Stability against breakup of charges (−1, −2, +4, −1) of masses (2, 2, 1, 1) in a plane

Four point charges move in a continuous plane, with H = Σ pᵢ²/2mᵢ + Σᵢ<ⱼ qᵢqⱼ/rᵢⱼ and ħ = 1. Particles 1 to 4 have charges −1, −2, +4, −1 and masses 2, 2, 1, 1. E is the bottom of the spectrum, at zero total momentum. Labels such as 13 name groups of particles. Is there a bound state, and by how much?

All bounds are rounded outwards (lower ones down, upper ones up). Percentages come from the printed numbers and, except the first trial function's, are rounded down.

By the HVZ theorem the continuum starts at the lowest breakup into two fragments. A trial energy proves binding only against lower bounds on those. A fragment with no attraction counts as 0, and a pair with attraction −g/r and ν = 1/mᵢ + 1/mⱼ has −2g²/ν. Triples are bounded below by a verified local energy (Barta) or by their pairs. Upper bounds come from Gaussians or from their own breakups. Rounded outwards:
13: g = 4, ν = 1.5, energy [−21.334, −21.333]
23: g = 8, ν = 1.5, energy [−85.334, −85.333]
34: g = 4, ν = 2, energy −16
123: [−95.680, −95.259], at least 11% below its pair 23
134: [−33.893, −33.799], at least 58% below its pair 13
234: [−92.037, −91.618], at least 7.3% below its pair 23

The breakups are:
fragments | their charges | energy
123 + 4 | +1, −1 | [−95.680, −95.259]
234 + 1 | +1, −1 | [−92.037, −91.618]
14 + 23 | −2, +2 | [−85.334, −85.333]
134 + 2 | +2, −2 | [−33.893, −33.799]
13 + 24 | +3, −3 | [−21.334, −21.333]
12 + 34 | −3, +3 | −16
124 + 3 | −4, +4 | 0
The lowest is 123 + 4. If the lowest breakup has oppositely charged fragments, their 1/r tail binds them. Here every breakup is of that type. So the system is bound whatever a trial function gives.

A first trial function is exp(−Σ aᵢⱼrᵢⱼ²), with a₁₃ = 3.2, a₂₃ = 44, a₃₄ = 0.65 and the rest zero. Its kinetic energy is Σaν ≈ (3.2 × 1.5 + 44 × 1.5 + 0.65 × 2) ≈ 72.1. Each ⟨1/r⟩ is √(2π/Ω), where Ω is the pair's resistance in a network of conductances aᵢⱼ: Ω₁₂ = 0.3352, Ω₁₃ = 0.3125, Ω₁₄ = 1.851, Ω₂₃ = 0.02273, Ω₂₄ = 1.561, Ω₃₄ = 1.538. The potential energy is 2 × 4.330 − 4 × 4.484 + 1.842 − 8 × 16.63 + 2 × 2.006 − 4 × 2.021 ≈ −144.5. The total, about −72.4, is 24% short of −95.680.

Sums of such Gaussians, with every aᵢⱼ locally optimized as a random search adds terms, under a growing cap on their widths, give in ball arithmetic the upper bounds U. Margins are relative, and rounded down.
Gaussians | U | margin below −95.680 | below −95.259 (no proof) | seconds
1 | −75.2 | −21.5% | −21.1% | 0.02
3 | −92.4 | −3.43% | −3.01% | 0.1
8 | −96.2 | 0.543% | 0.987% | 0.3
20 | −97.439 | 1.83% | 2.28% | 0.8
60 | −97.801 | 2.21% | 2.66% | 2.0
200 | −97.838 | 2.25% | 2.70% | 7.7

U first passes −95.680 with eight Gaussians. The system is bound, by at least 2.15. A separate splitting of H into triples gives E ≥ −99.80, so the binding energy is at most 4.55.

In the last trial state (⟨1/r⟩ is rounded so as to raise the energy, and ⟨r⟩ is uncertified):
pairs | qᵢqⱼ | ⟨1/r⟩ | ⟨r⟩ | ⟨r⟩ of the pair alone
12 | +2 | 7.2633 | 0.241 | –
13 | −4 | 8.6494 | 0.235 | 0.188
14 | +1 | 3.3518 | 0.511 | –
23 | −8 | 21.087 | 0.0952 | 0.0938
24 | +2 | 4.2100 | 0.456 | –
34 | −4 | 4.6691 | 0.454 | 0.250